The Hartree–Fock weight in phospholide, from energy moments

Phospholide, C₄H₄P⁻, is the planar ring P–CH–CH–CH–CH, numbered 1 to 5 in that order. The ring atoms lie on a circle in the yz plane, with z pointing from its centre to P1 and numbers increasing from +z towards +y, and outside bonds are radial. Its bonds, and their symmetric copies, are P1–C2 = 1.77, C2–C3 = 1.41, C3–C4 = 1.41 and C–H = 1.09 Å. Ĥ is the Coulomb Hamiltonian of 6 π electrons (38 more are frozen) in 5 orbitals: π₁² π₂² π₃² of Hartree–Fock (RHF) in cc-pVDZ, and the 2 virtual π combinations closest to the STO-3G space. Its rounded integrals define a finite-basis problem, not the continuum one. Energies are in mEh, with totals counted from E(RHF) = −494.510 Eh. The Fock levels are π₁ −271 (26% each on C3 and C4), π₂ −97 (37% each on C2 and C5), π₃ −58 (55% on P1), π₄ 465 (32% on P1) and π₅ 565 (37% each on C3 and C4). Percentages are uncertified weights of orbitals on atoms and, below, of vectors in excitations i → a of the RHF determinant (only the largest are listed).

ψ is the lowest of 28 ¹A₁ states (in C₂v), with energy E₀. Bound w = |⟨Φ|ψ⟩|², for the RHF determinant Φ, from its Lanczos coefficients a_k (diagonal) and b_k, which encode its energy moments, and a sharp floor under the second level. Bounds are rounded outwards. Widths are taken from the printed bounds; other table entries, intermediate steps and diagnostics use unrounded values.

As exceptions, (V/D)², the share of the variance and the share of the slack come from the printed numbers.

The second ¹A₁ level (72% π₃ → π₄), rounded down, is β = 252. A verified Cholesky factorization of Ĥ − β plus a rank-one term proves that only ψ lies below it (this step needs the whole matrix, and is not timed below). So w is Φ's whole weight below 252. These are the heaviest excitations in ψ, each with the norm V and mean energy D of its part of ĤΦ, and the first-order weight (V/D)² (all uncertified):
excitation | coupling V | energy D | (V/D)² | weight in ψ
π₂² → π₄² | 73 | 680 | 0.012 | 0.011
π₁ π₂ → π₄ π₅ | 74 | 975 | 0.0058 | 0.011
π₂ π₃ → π₄ π₅ | 67 | 802 | 0.0070 | 0.0059
π₃² → π₄² | 59 | 640 | 0.0085 | 0.0053
π₁ π₃ → π₅² | 48 | 1063 | 0.0020 | 0.0040

Their V² make up 65% of the variance, b₁² = 180.58². With a₁ = 0, Cantelli's inequality gives w ≥ 252²/(252² + 180.58²) ≈ 0.660. Next, a₂ = 824.42, so the Ritz values are 412.21 ∓ √(412.21² + 180.58²) = −37.82 and 862.24. As E₀ is below the first, averaging (Ĥ − 862.24)² in Φ gives w ≤ (180.58² + 862.24²)/900.06² ≈ 0.958 (Gauss). For the other side, the pivots of the Lanczos matrix minus β start from d₁ = −252, with d₂ = 824.42 − 252 + 180.58²/252 = 701.8. Closing the chain with a* = β + b₂²/d₂ = 252 + 263.51²/701.8 = 350.9 makes β an eigenvalue, with the levels −46.8, 252 and 970.2 (Gauss–Radau) and the lowest eigenvector (1, −0.2592, 0.1717). No spectrum with these moments has less weight below β (Chebyshev–Markov–Stieltjes), so w ≥ 1/(1 + 0.2592² + 0.1717²) ≈ 0.911.

Repeating this for 5 steps (0.3 ms to find a_k and b_k), the lowest levels also enclose E₀ (Lehmann, Ritz). The last column uses the uncertified w = 0.95097:
k | a_k | b_k | d_k | a* | E₀ ≥ | E₀ ≤ | w ≥ | w ≤ | width/(1 − w)
1 | 0 | 181 | −252 | 123 | −129.4 | 0 | 0.660 | 1 | 6.9
2 | 824 | 264 | 702 | 351 | −46.9 | −37.8 | 0.911 | 0.958 | 0.96
3 | 1416 | 368 | 1065 | 379 | −40.57 | −39.92 | 0.9476 | 0.9520 | 0.090
4 | 1196 | 321 | 817 | 378 | −40.161 | −40.110 | 0.95068 | 0.95112 | 0.0090
5 | 1024 | 431 | 646 | 539 | −40.1353 | −40.1269 | 0.950921 | 0.951009 | 0.0018

At k = 3, 77% of the slack is in the lower bound, whose spectrum puts 0.0075 at 252. The true second level has 2.0×10⁻⁶, and the heaviest excited levels have 0.023 at 728 (42% π₂ π₃ → π₄ π₅), 0.0086 at 747 (20% π₂ π₃ → π₄ π₅) and 0.0054 at 909 (16% π₂² → π₅²), uncertified. Lowering β to 106 or 18 would leave w ≥ 0.938 or 0.889. Knowing E₀ = −40.13 would give Eckart's w ≥ 252/292.13 ≈ 0.862, and Gordon's w ≤ 1/(1 + (40.13/180.58)²) ≈ 0.953, and then [0.9455, 0.9512] at k = 2, [0.95055, 0.95101] at k = 3 and [0.950936, 0.950976] at k = 4.